Delsarte–Yudin bounds for 19 particles on a circle with the double-Gaussian potential exp(−1.5r²) − 0.25 exp(−0.375r²)

N = 19 classical particles lie on the unit circle in ℝ², and r is the chord between two. The energy E sums exp(−1.5r²) − 0.25 exp(−0.375r²) over all 171 pairs, and E₀ is its minimum. Particles may coincide.

Bounds, including those on the energy's second difference in N, are rounded outwards (lower ones down, upper ones up). Gaps and the slack on the trial come from the printed bounds.

Write exp(−1.5r²) − 0.25 exp(−0.375r²) as f(t), with t = x·y = 1 − r²/2. For a pair at the angle θ put P_k(t) = cos kθ. By the addition theorem, each structure factor S_k = 1 + (2/19) Σ_pairs P_k(t) is a sum of squares. For h = Σ c_k P_k,
E = 180.5 c₀ − 9.5 h(1) + Σ_pairs (f − h) + 9.5 Σ_(k≥1) c_k S_k,
so E₀ ≥ 180.5 c₀ − 9.5 h(1) if h ≤ f and c₁, c₂, … ≥ 0. Numerically f = 0.108 + 0.299 P₁ + 0.206 P₂ + 0.0934 P₃ + 0.0322 P₄ + 0.00907 P₅ + 0.00216 P₆ + 0.000445 P₇ + (8.10×10⁻⁵) P₈ + … No coefficient with 1 ≤ k ≤ 20 is below −10⁻⁵.

Linear programs find h, and interval arithmetic proves h ≤ f. The dual optimum (uncertified) gives a particle w partners at each contact point t, and its first negative S_k shows the least degree worth trying next.
degree | t (w) with w ≥ 0.01 | f(t) | lower bound | next S_k ≤ −0.002 (k ≤ 30) | seconds
1 | −0.056 (18) | −0.071 | −12.2 | S₂ = −17 | 0.05
2 | −1 (6.2), 0.441 (11.8) | −0.053, 0.023 | −0.7 | S₃ = −17 | 0.06
3 | −0.717 (9.3), 0.654 (8.7) | −0.063, 0.161 | 7.71 | S₄ = −17 | 0.04
4 | −1 (3.7), −0.328 (7.4), 0.762 (6.8) | −0.053, −0.074, 0.281 | 11.01 | S₅ = −16 | 0.05
5 | −0.869 (6.2), −0.025 (6.2), 0.823 (5.6) | −0.058, −0.07, 0.369 | 12.007 | S₆ = −16 | 0.05
7 | −0.926 (4.7), −0.396 (4.7), 0.352 (4.6), 0.886 (4) | −0.056, −0.073, −0.011, 0.481 | 12.3051 | S₈ = −16 | 0.06
9 | −0.952 (3.8), −0.597 (3.7), −0.022 (3.7), 0.554 (3.6), 0.916 (3.1) | −0.055, −0.067, −0.07, 0.083, 0.543 | 12.316222 | S₁₀ = −15 | 0.06
12 | −1 (1.4), …, −0.142 (2.9), 0.322 (2.8), 0.708 (2.7), 0.937 (2.4) | −0.053, …, −0.074, −0.02, 0.216, 0.589 | 12.3164829 | S₁₃ = −14 | 0.06

The best of 300 descents has, numerically, the same distances around every particle. Its pairs lie at t = −0.986 (×19), −0.879 (×19), −0.677 (×19), −0.402 (×19), −0.083 (×19), 0.245 (×19), 0.547 (×19), 0.789 (×19), 0.946 (×19), where f = −0.05377, −0.05750, −0.06453, −0.07245, −0.07214, −0.03798, 0.07890, 0.3178, 0.6099 (at the unrounded t). Its S_k start 0, 0, 0, 0, 0, 0, 0, 0. Its verified energy gives 12.3164829 ≤ E₀ ≤ 12.3164835. Random positions average 18.418, so the correlation energy (the amount that the upper bound saves) is 6.102. Relative to the correlation energy, the gap is 402% at degree 1, 213% at 2, 75% at 3, 21% at 4, 5.1% at 5, 0.19% at 7, 0.0043% at 9 and under 0.0001% at 12.

A short certificate is exactly
h = 0.107706 + 0.298707 P₁ + 0.206165 P₂ + 0.093415 P₃ + 0.03223 P₄ + 0.009066 P₅ + 0.002157 P₆ + 0.000444 P₇ + 0.00008 P₈ + 0.000012 P₉,
with h ≤ f proved on 15 subintervals. It has h(1) = 0.749982 against f(1) = 0.75, so E₀ ≥ 12.316104. Its slack on the trial is 0.000380. From unrounded values, the S_k supply under 0.1% of that. The table shares out the rest, assigning the trial's pairs to the nearest local minimum of f − h.
t | P₁, P₂, P₃, P₄, P₅, P₆, P₇, P₈, P₉ | f | h | pairs | share of slack
−0.951 | −0.951, 0.809, −0.587, 0.308, 0.001, −0.31, 0.589, −0.81, 0.952 | −0.0549994 | −0.0549994 | 38 | 11.6%
−0.629 | −0.629, −0.209, 0.892, −0.913, 0.257, 0.59, −0.999, 0.667, 0.16 | −0.0661345 | −0.0661348 | 38 | 21.7%
−0.003 | −0.003, −1, 0.009, 1, −0.015, −1, 0.021, 1, −0.027 | −0.0684852 | −0.0684867 | 38 | 27.9%
0.546 | 0.546, −0.404, −0.987, −0.674, 0.251, 0.948, 0.784, −0.092, −0.884 | 0.0782943 | 0.0782938 | 19 | 2.8%
0.918 | 0.918, 0.685, 0.34, −0.06, −0.451, −0.768, −0.959, −0.993, −0.864 | 0.5468340 | 0.5468330 | 38 | 36.0%

The same h gives E₀ ≥ 0.053853N² − 0.374991N for every N.
N | lower | upper
17 | 9.188670 | 9.188958
18 | 10.698534 | 10.698866
19 | 12.316104 | 12.3164835
20 | 14.041380 | 14.041810
21 | 15.874362 | 15.874846
With the best bounds for 19, this puts E₀(20) − 2E₀(19) + E₀(18) between 0.10694 and 0.10772.